Quantum bond vibrations in the dication of [18]annulene, C₁₈H₁₈²⁺

In a Su–Schrieffer–Heeger model without Coulomb terms, 16 π electrons in all, each of spin ½, move on 18 carbon atoms, bonded along 1–2–3–4–5–6–7–8–9–10–11–12–13–14–15–16–17–18–1. The one-electron matrix h has −t on each of the 18 bonds, and each t is the coordinate of its own untruncated oscillator, with the potential (t − 1)²/κ and the quantum ω. In units of an unstrained bond's hopping, κ = 0.6 and ω = 0.2. Enclose the ground energy E, counted from the free oscillators' zero-point energy.

Bounds are rounded outwards (lower ones down, upper ones up), and both terms of a bond's energy are rounded so as to lower it. The tables' gaps come from the printed numbers.

At t = 1, det(x + h) = (x − 1)²(x + 1)²(x − 2)(x + 2)(x³ − 3x − 1)²(x³ − 3x + 1)². The occupied Hückel levels are −2.000, −1.879, −1.879, −1.532, −1.532, −1.000, −1.000, −0.347, which before rounding give −22.340. A Lewis structure that doubles 1–18, 2–3, 4–5, 6–7, 8–9, 10–11, 12–13, 14–15, at t = 1.6, gives E ≤ −8·2.6 = −20.8.

At any geometry the electrons' energy is at least −tr|X| − 2μ, with X = h − μ, and tr|X| ≤ tr(A + XA⁻¹X)/2 for every matrix A > 0. That is quadratic in the t's, so H lies above a set of softened harmonic oscillators. For μ = 0 and a diagonal A, each atom adds −A/2. A bond gains −ct², with c the mean of 1/A on its two atoms, and its ground energy is −c/(1 − κc) + (ω/2)(√(1 − κc) − 1).
A = 2, as in McClelland's bound, gives E ≥ −18·1 − 18(0.7143 + 0.0164) = −31.1526.

From above, relaxing the bonds to t = 1 + κp, with p the bond order, moves the levels to −2.74, −2.58, −2.58, −2.10, −2.10, −1.38, −1.38, −0.58, at an elastic cost of 4.287. From the unrounded levels, that determinant gives E ≤ −26.596, and mixing in states with one phonon and one electron–hole pair gives E ≤ −26.720 (20 ms). The unrounded levels' HOMO–LUMO gap goes from 0 to 0.192. The tables give upper minus lower bound relative to the upper bound's gain over Hückel, here 4.380. The choice A = |X|, with μ at the Fermi level, makes the inequality exact at one geometry. At the relaxed one its diagonal is 1.73, 1.81, 1.73, 1.80, 1.75, 1.78, 1.78, 1.75, 1.80, 1.73, 1.81, 1.73, 1.80, 1.75, 1.78, 1.78, 1.75, 1.80. The first row is worked above, and the last bound is a separate certificate with a full matrix A.
A | E ≥ | gap
a number | −31.1526 | 101%
|X| with every t ≈ 1.37 | no bound: A is singular | undefined
|X| at the relaxed geometry | no bound: the oscillators are unstable | undefined
optimized (9 ms) | −27.407 | 16%

The optimized A leaves frequencies of 0.49 to 0.84 times ω. Against the determinant it loses 0.811, 28% of that in the potential's minimum and 72% in zero-point energy, while the phonon admixture gains 0.124. Uncertified:
bonds | relaxed t | mean t in the lower bound
1–2, 2–3, 10–11, 11–12 | 1.39 | 1.37
1–18, 9–10 | 1.33 | 1.37
3–4, 12–13 | 1.32 | 1.37
4–5, 13–14 | 1.45 | 1.37
5–6, 7–8, 14–15, 16–17 | 1.28 | 1.37
6–7, 15–16 | 1.47 | 1.37
8–9, 17–18 | 1.44 | 1.37

one change | range of relaxed t | E ≥, relaxed A | E ≥, optimized A | E ≤ | gap
ω = 0.03 | as above | unstable | −26.830 | −26.619 | 4.9%
ω = 0.3 | as above | unstable | −27.682 | −26.768 | 21%
ω = 0.5 | as above | unstable | −28.180 | −26.850 | 29%
ω = 1 | as above | unstable | −29.272 | −27.006 | 49%
κ = 0.1 | 1.05 to 1.07 | unstable | −23.307 | −23.074 | 32%
κ = 0.2 | 1.10 to 1.15 | unstable | −24.154 | −23.806 | 24%
κ = 0.3 | 1.15 to 1.23 | unstable | −24.981 | −24.535 | 20%
κ = 1.2 | 1.50 to 1.99 | unstable | −32.185 | −31.101 | 12%
κ = 1.5 | 1.58 to 2.27 | unstable | −34.587 | −33.306 | 12%